Lower bounds from smaller clusters, for a negative biexciton with hole masses 2 and 1.5 and electron masses 3, 3 and 1 in a plane

Five point charges move in a continuous plane, with H = Σ pᵢ²/2mᵢ + Σᵢ<ⱼ qᵢqⱼ/rᵢⱼ and ħ = 1. Particles 1 to 5 have charges −1, −1, +1, +1, −1 and masses 3, 3, 2, 1.5, 1. E is the bottom of the spectrum, at zero total momentum, with identical particles symmetric in space. Labels such as 13 name groups of particles. Bound E by splitting H.

Bounds are rounded outwards (lower ones down, upper ones up), with each ν in the sums over pairs rounded down. Gaps, and percentages of them, come from the printed numbers.

If H is split into pieces, E is at least the sum of their ground energies. An attraction −g/r with kinetic energy νk²/2, where the momentum k is conjugate to the separation, has the ground energy −2g²/ν. An isolated pair has ν = 1/mᵢ + 1/mⱼ:
attracting pairs | g | ν | energy alone
13, 23 | 1 | 5/6 | −2.4
14, 24 | 1 | 1 | −2
35 | 1 | 1.5 | −4/3
45 | 1 | 5/3 | −1.2

Drop the repulsions (12, 15, 25, 34) and divide each particle's kinetic energy equally among its attractions. Rounded down, the pairs get ν₁₃ = ν₂₃ = 1/3; ν₁₄ = ν₂₄ = 7/18; ν₃₅ = 2/3; ν₄₅ = 13/18, so E ≥ −2[2 × 1/(1/3) + 2 × 1/(7/18) + 1/(2/3) + 1/(13/18)] ≥ −28.055. Better, particle 1 gives 0.62 to 13 and 0.38 to 14; 2 gives 0.62 to 23 and 0.38 to 24; 3 gives 0.5 to 13 and 0.5 to 23; 4 gives 0.5 to 14 and 0.5 to 24; 5 gives 0.5 to 35 and 0.5 to 45. Then ν₁₃ = ν₂₃ = 0.4566; ν₁₄ = ν₂₄ = 0.46; ν₃₅ = ν₄₅ = 0.5, and E ≥ −2[2 × 1/0.4566 + 2 × 1/0.46 + 2 × 1/0.5] ≥ −25.457.

At zero total momentum p₁ can be eliminated, and any combination Σcₙpₙ with cⱼ − cᵢ = 1 (and c₁ = 0) is conjugate to the separation of i and j. A semidefinite program picks
k₁₃ = 0.563p₂ + p₃ + 0.4p₄ + 0.555p₅, ν₁₃ = 0.59
k₁₄ = 0.477p₂ + 0.339p₃ + p₄ + 0.489p₅, ν₁₄ = 0.642
k₂₃ = −0.563p₂ + 0.437p₃ − 0.163p₄ − 0.008p₅, ν₂₃ = 0.59
k₂₄ = −0.477p₂ − 0.138p₃ + 0.523p₄ + 0.012p₅, ν₂₄ = 0.642
k₃₅ = −0.213p₃ + 0.085p₄ + 0.787p₅, ν₃₅ = 0.853
k₄₅ = 0.07p₃ − 0.271p₄ + 0.729p₅, ν₄₅ = 0.881
To three decimals, Σνk² is 0.666p₂² + 0.832p₃² + 0.999p₄² + 1.332p₅² + 0.666p₂·p₃ + 0.666p₂·p₄ + 0.666p₂·p₅ + 0.666p₃·p₄ + 0.665p₃·p₅ + 0.665p₄·p₅, and twice the kinetic energy is 0.667p₂² + 0.833p₃² + p₄² + 1.333p₅² + 0.667p₂·p₃ + 0.667p₂·p₄ + 0.667p₂·p₅ + 0.667p₃·p₄ + 0.667p₃·p₅ + 0.667p₄·p₅. Unrounded, the latter minus the former is positive semidefinite. So E ≥ −2[2 × 1/0.59 + 2 × 1/0.642 + 1/0.853 + 1/0.881] ≥ −17.626.

A triple can also keep part of a repulsion. Each takes a positive part of the kinetic form, which fixes its three ν (rounded here, with their shares of the isolated values; the rest of each is spent in triples that lack that pair). Its energy is at least inf (hφ)/φ for its Hamiltonian h and any φ > 0 (Barta). Here log φ is a polynomial of 255 terms in compactified distances, and Bernstein expansions verify the infimum. With optimized shares:
134 (and likewise 234): potential −0.33/r₁₃ − 0.35/r₁₄ + 0.475/r₃₄, with ν₁₃ = 0.2527 (30%), ν₁₄ = 0.2843 (28%), ν₃₄ = 0.0310 (2.7%). Its pair 14 alone would have −0.8618, and the triple is above −0.8720.
123: potential −0.38/r₁₃ − 0.38/r₂₃ + 0.53/r₁₂, with ν₁₃ = 0.2839 (34%), ν₂₃ = 0.2839 (34%), ν₁₂ = 0.0328 (4.9%). Its pair 13 alone would have −1.017, and the triple is above −1.0278.
135 (and likewise 235): potential −0.29/r₁₃ − 0.475/r₃₅ + 0.49/r₁₅, with ν₁₃ = 0.2089 (25%), ν₃₅ = 0.5327 (36%), ν₁₅ = 0.1610 (12%). Its pair 35 alone would have −0.8471, and the triple is above −0.8618.
124: potential −0.33/r₁₄ − 0.33/r₂₄ + 0.47/r₁₂, with ν₁₄ = 0.2867 (29%), ν₂₄ = 0.2867 (29%), ν₁₂ = 0.0179 (2.7%). Its pair 14 alone would have −0.7597, and the triple is above −0.7687.
145 (and likewise 245): potential −0.32/r₁₄ − 0.475/r₄₅ + 0.51/r₁₅, with ν₁₄ = 0.2690 (27%), ν₄₅ = 0.5562 (33%), ν₁₅ = 0.1271 (9.5%). Its pair 45 alone would have −0.8113, and the triple is above −0.8243.
345: potential −0.05/r₃₅ − 0.05/r₄₅ + 0.05/r₃₄, with ν₃₅ = 0.07856 (5.2%), ν₄₅ = 0.08348 (5.0%), ν₃₄ = 0.00135 (0.12%). Its pair 35 alone would have −0.0636, and the triple is above −0.0831.
So E ≥ −2 × 0.8720 − 1.0278 − 2 × 0.8618 − 0.7687 − 2 × 0.8243 − 0.0831 ≥ −6.996.

From above, 300 correlated Gaussians give E ≤ −4.902, in ball arithmetic. Relative to that energy:
pieces | E ≥ | gap | seconds
pairs, equal shares | −28.055 | 472% | –
pairs, tuned shares | −25.457 | 419% | –
pairs, mixed momenta | −17.626 | 260% | 0.04
triples | −6.996 | 43% | 260
Thus −6.996 ≤ E ≤ −4.902, from the row for triples. Triples close 84% of the gap that pairs leave.

The rest is uncertified. The triples' own trial energies add up to −6.903, so up to about 4.4% of their gap comes from bounding them, and the rest from the splitting. With the repulsions dropped, the best triples would give about −16.8. In the Gaussian state the repulsion is 1.86 (12), 1.63 (15, 25) and 1.85 (34), or 42% of the pairs' gap of 12.724. Each triple's mean in that state exceeds its bound. The last column is the loss, relative to |E|, of the best splitting without that triple and its copies.
triple | mean | excess, over all copies | loss without it
134 (×2) | −0.6130 | 0.5180 | 30%
123 | −0.8091 | 0.2187 | 17%
135 (×2) | −0.6168 | 0.4900 | 21%
124 | −0.5068 | 0.2619 | 12%
145 (×2) | −0.5679 | 0.5128 | 23%
345 | 0.0089 | 0.0920 | under 0.5%

The relaxations' optimal ⟨1/r⟩, beside the Gaussian state's:
pairs | coupling | pairs' optimum | triples' optimum | Gaussians
12 | +1 | dropped | 1.2 | 1.86
13, 23 | −1 | 6.78 | 3.5 | 3.51
14, 24 | −1 | 6.23 | 3.1 | 3.02
15, 25 | +1 | dropped | 0.79 | 0.816
34 | +1 | dropped | 1.1 | 1.85
35 | −1 | 4.69 | 2.2 | 1.03
45 | −1 | 4.54 | 2.2 | 1.06